Is Seidl's plan optimal for five electrons with a softened Coulomb repulsion?

On a continuous line, the unit cells from x = 0 to 8 have constant densities ρ = A 0.15, B 0.45, C 0.95, D 0.95, E 0.95, F 0.95, G 0.45, H 0.15. Pairs at distance d repel with w = 1/√(d² + 4). V is the least mean repulsion of any plan, a joint distribution of the 5 positions with density ρ.

Bounds on V are rounded outwards (lower ones down, upper ones up), and percentages come from the printed numbers. Numbers after “at least” are rounded down, and those after “within” up, as is the constant κ.

With ∫xρ = 20 and ∫x²ρ ≈ 94.467, the mean d² of a pair is at most (1/2)(94.467 − 400/5) ≈ 7.234, which would need a fixed centre of mass. As w is falling and convex in d², V ≥ 2.983.

The running totals of ρ are 0.15, 0.6, 1.55, 2.5, 3.45, 4.4, 4.85, 5. Seidl's plan puts particles where they reach t, t + 1, t + 2, t + 3 and t + 4, for t uniform in (0, 1), moving linearly through
t | positions | repulsion, at the unrounded positions
0 | 0, 2.42, 3.47, 4.53, 5.58 | 3.222
0.15 | 1, 2.58, 3.63, 4.68, 5.74 | 3.412
0.4 | 1.56, 2.84, 3.89, 4.95, 6 | 3.488
0.45 | 1.67, 2.89, 3.95, 5, 6.11 | 3.488
0.5 | 1.78, 2.95, 4, 5.05, 6.22 | 3.488
0.55 | 1.89, 3, 4.05, 5.11, 6.33 | 3.488
0.6 | 2, 3.05, 4.11, 5.16, 6.44 | 3.488
0.85 | 2.26, 3.32, 4.37, 5.42, 7 | 3.412
1 | 2.42, 3.47, 4.53, 5.58, 8 | 3.222
Integrating over t gives V ≤ 3.41627. The plan would be optimal if w were convex in d, but w is concave below d ≈ 1.41. The tangent at d = 2.55 stays under w down to 0, and using it on that stretch makes w convex and gives V ≥ 3.33413. The two differ because neighbours come within 1.06.

A plan on cell centres becomes a continuous one, with the same distances, when all particles slide together across their cells. This one gives V ≤ 3.439:
probability | cells | d | repulsion, rounded
0.05 | ACDFF | 2, 3, 5, 5, 1, 3, 3, 2, 2, 0 | 3.211
0.1 | ACEEG | 2, 4, 4, 6, 2, 2, 4, 0, 2, 2 | 3.097
0.35 | BDDFF | 2, 2, 4, 4, 0, 2, 2, 2, 2, 0 | 3.569
0.1 | BDDFH | 2, 2, 4, 6, 0, 2, 4, 2, 4, 2 | 3.097
0.35 | CCEEG | 0, 2, 2, 4, 2, 2, 4, 0, 2, 2 | 3.569
0.05 | CCEFH | 0, 2, 3, 5, 2, 3, 5, 1, 3, 2 | 3.211

For a lower bound, take any plan and round each coordinate up or down at random, independently and without bias, to a mesh of spacing h. That adds a variance of h²/6 on average, so if w″ ≤ κ the repulsion rises by at most κh²/6 for each pair, or 5κh²/3 in all. Here w″ peaks at d² = 6, and κ = 0.0253 suffices. Whatever the plan, each cell's weight goes equally to its ends, giving node occupations m. So for any potential u on the nodes, the rounded plan costs at least the mesh bound, Σmu + min(repulsion − Σu), minimized over all their configurations. For h = 1, with an optimal u rounded:
x = 0, 1, 2, 3, 4, 5, 6, 7, 8: m = 0.075, 0.3, 0.7, 0.95, 0.95, 0.95, 0.7, 0.3, 0.075; u = 0, 0.195, 0.457, 0.628, 0.691, 0.628, 0.457, 0.195, 0
Rounded down, Σmu is 2.6064 and the minimum is 0.7665, with particles at 0, 3, 3, 5 and 6.

Finer meshes, with upper bounds from sliding plans across cells of side h (the best of which stands for V in gap/V), give
h | nodes | mesh bound | 5κh²/3, rounded up | V ≥ | V ≤ | gap/V | time
1 | 9 | 3.372 | 0.043 | 3.329 | 3.439 | 3.2% | 0.02 s
1/2 | 17 | 3.4004 | 0.0106 | 3.3898 | 3.4147 | 0.73% | 0.06 s
1/4 | 33 | 3.4049 | 0.0027 | 3.4022 | 3.4089 | 0.20% | 0.6 s
1/8 | 65 | 3.40634 | 0.00066 | 3.40568 | 3.40727 | 0.047% | 9 s

In the finest mesh plan, particles can coincide, and the centre of mass has variance 0.071, against 0.18 in Seidl's. A particle's mean distance to its nearest neighbour, by its cell, is (uncertified)
cell | A | B | C | D | E | F | G | H
Seidl's plan | 2.00 | 1.32 | 1.05 | 1.05 | 1.05 | 1.05 | 1.32 | 2.00
mesh plan | 2.25 | 1.66 | 0.63 | 0.59 | 0.59 | 0.63 | 1.66 | 2.25

The best of these bounds are 3.40568 ≤ V ≤ 3.40727, so Seidl's plan is too high by at least 0.26%. Changing the range in w = 1/√(d² + s), and taking the better of the mesh h = 1/8 and the bounds from Seidl's plan:
s | V ≥ | V ≤ | Seidl's plan | which is
0.25 | 5.2930 | 5.2931 | 5.2931 | optimal, as the tangent at d = 0.64 leaves w unchanged at all its distances
1 | 4.5966 | 4.6009 | 4.6009 | within 0.094%, but not proved optimal
9 | 2.6421 | 2.6429 | 2.6547 | too high by at least 0.44%
36 | 1.53623 | 1.53640 | 1.54112 | too high by at least 0.30%